Bottom of the lowest band, from local energies, in a body-centred orthorhombic lattice with space group Imma

A particle in the infinite continuum has H = −∇² + V, where

V = 4 C₁ + 3 C₂
C₁ = cos x cos z
C₂ = sin y sin z

The coordinates are the phases bᵢ·r of the conventional cell's reciprocal basis, so ∇² = ∂x² + 1.5∂y² + 2∂z², with energies in units of ħ²b₁²/2m. Reciprocal vectors G = (h, j, l) have integer entries with h + j + l even, and |G|² = h² + 1.5j² + 2l². Bound the least energy E₀, which is measured from V's mean.

Bounds are rounded outwards (lower ones down, upper ones up). Percentages come from the printed numbers.

Term by term V ≥ −(4×1 + 3×1) = −7, and subdividing the cell proves V ≥ v = −5.01. To improve on E₀ ≥ −5.01, write H = (∇ + ∇S)†·(∇ + ∇S) + ε, with S real and periodic. Here ε = V + ∇²S − |∇S|² is the local energy of exp(−S). The first term is nonnegative and annihilates exp(−S), so min ε ≤ E₀ ≤ max ε (Barta).

Build S from C₁ and C₂. Each symmetrized wave C below has −∇²C = tC, so its coefficient in ∇Cᵢ·∇Cⱼ is that in CᵢCⱼ times (tᵢ + tⱼ − t)/2.

wave | t | size at most
C₁ | 3 | 1
C₂ | 3.5 | 1
C₃ = cos 2x | 4 | 1
C₄ = cos 2y | 6 | 1
C₅ = cos 2z | 8 | 1
C₆ = cos x sin y sin 2z | 10.5 | 1
C₇ = cos 2x cos 2z | 12 | 1
C₈ = cos 2y cos 2z | 14 | 1

C₁² = 1/4 + (1/4) C₃ + (1/4) C₅ + (1/4) C₇, so |∇C₁|² = 3/4 + (1/4) C₃ − (1/4) C₅ − (3/4) C₇
C₁C₂ = (1/2) C₆, so ∇C₁·∇C₂ = −C₆
C₂² = 1/4 − (1/4) C₄ − (1/4) C₅ + (1/4) C₈, so |∇C₂|² = 7/8 − (1/8) C₄ + (1/8) C₅ − (7/8) C₈

For S = s₁C₁ + s₂C₂, ε has mean −0.75 s₁² − 0.875 s₂², and its terms include C₁ times 4 − 3 s₁ and C₂ times 3 − 3.5 s₂.

The coefficients 4/3 and 6/7 would make ∇²S cancel V. Tuned for a term-by-term estimate, S = 0.48 C₁ + 0.68 C₂ gives
ε = −0.5774 + 2.56 C₁ + 0.62 C₂ − 0.0576 C₃ + 0.0578 C₄ − 0.0002 C₅ + 0.6528 C₆ + 0.1728 C₇ + 0.4046 C₈.
The waves add up to at most 4.526 in size, so E₀ ≥ −5.11, which is no better than v.

Tuned for the true minimum, S = 0.74 C₁ + 0.51 C₂ gives
ε = −0.6382875 + 1.78 C₁ + 1.215 C₂ − 0.1369 C₃ + 0.0325125 C₄ + 0.1043875 C₅ + 0.7548 C₆ + 0.4107 C₇ + 0.2275875 C₈.
At (0, π/2, 3π/2), ε ≈ −2.31, and subdivision proves −2.35 ≤ ε ≤ 2.2 everywhere.

Since min ε is concave in S, it can be maximized numerically, and then proved by subdivision. The listed waves join S in order of their terms' sizes in the last ε above. The shortfall is measured from the upper end of −1.5469 ≤ E₀ ≤ −1.5468, which Ritz's method and a Schur complement give in 720 fully symmetric functions (the ground state is positive, so it has that symmetry).

waves in S | rounded coefficients of C₁, C₂ | E₀ ≥ | relative shortfall | time
C₁ and C₂ | 0.74, 0.51 | −2.337 | 51% | 64 ms
+ C₆, C₇ | 0.94, 0.61 | −2.093 | 35% | 0.2 s
+ C₃, C₄, C₅, C₈ | 0.95, 0.64 | −1.760 | 14% | 2.8 s
+ 8 more from the previous row's ε | 1.1, 0.70 | −1.618 | 4.6% | 0.7 s
+ 16 more from the previous row's ε | 1.1, 0.72 | −1.575 | 1.8% | 1.3 s

Add one wave to C₁ and C₂ and optimize again. C₃ with a rounded coefficient of −0.051 gives E₀ ≥ −2.160 (removing 22% of the shortfall), C₄ with 0.016 gives −2.270 (8.5%) and C₆ with 0.036 gives −2.191 (18%). C₅, C₇ and C₈ each remove little or nothing.

Second-order perturbation theory gives −4²×(1/4)/3 − 3²×(1/4)/3.5 ≈ −1.976, which is provably too low, by about 28% of |E₀|.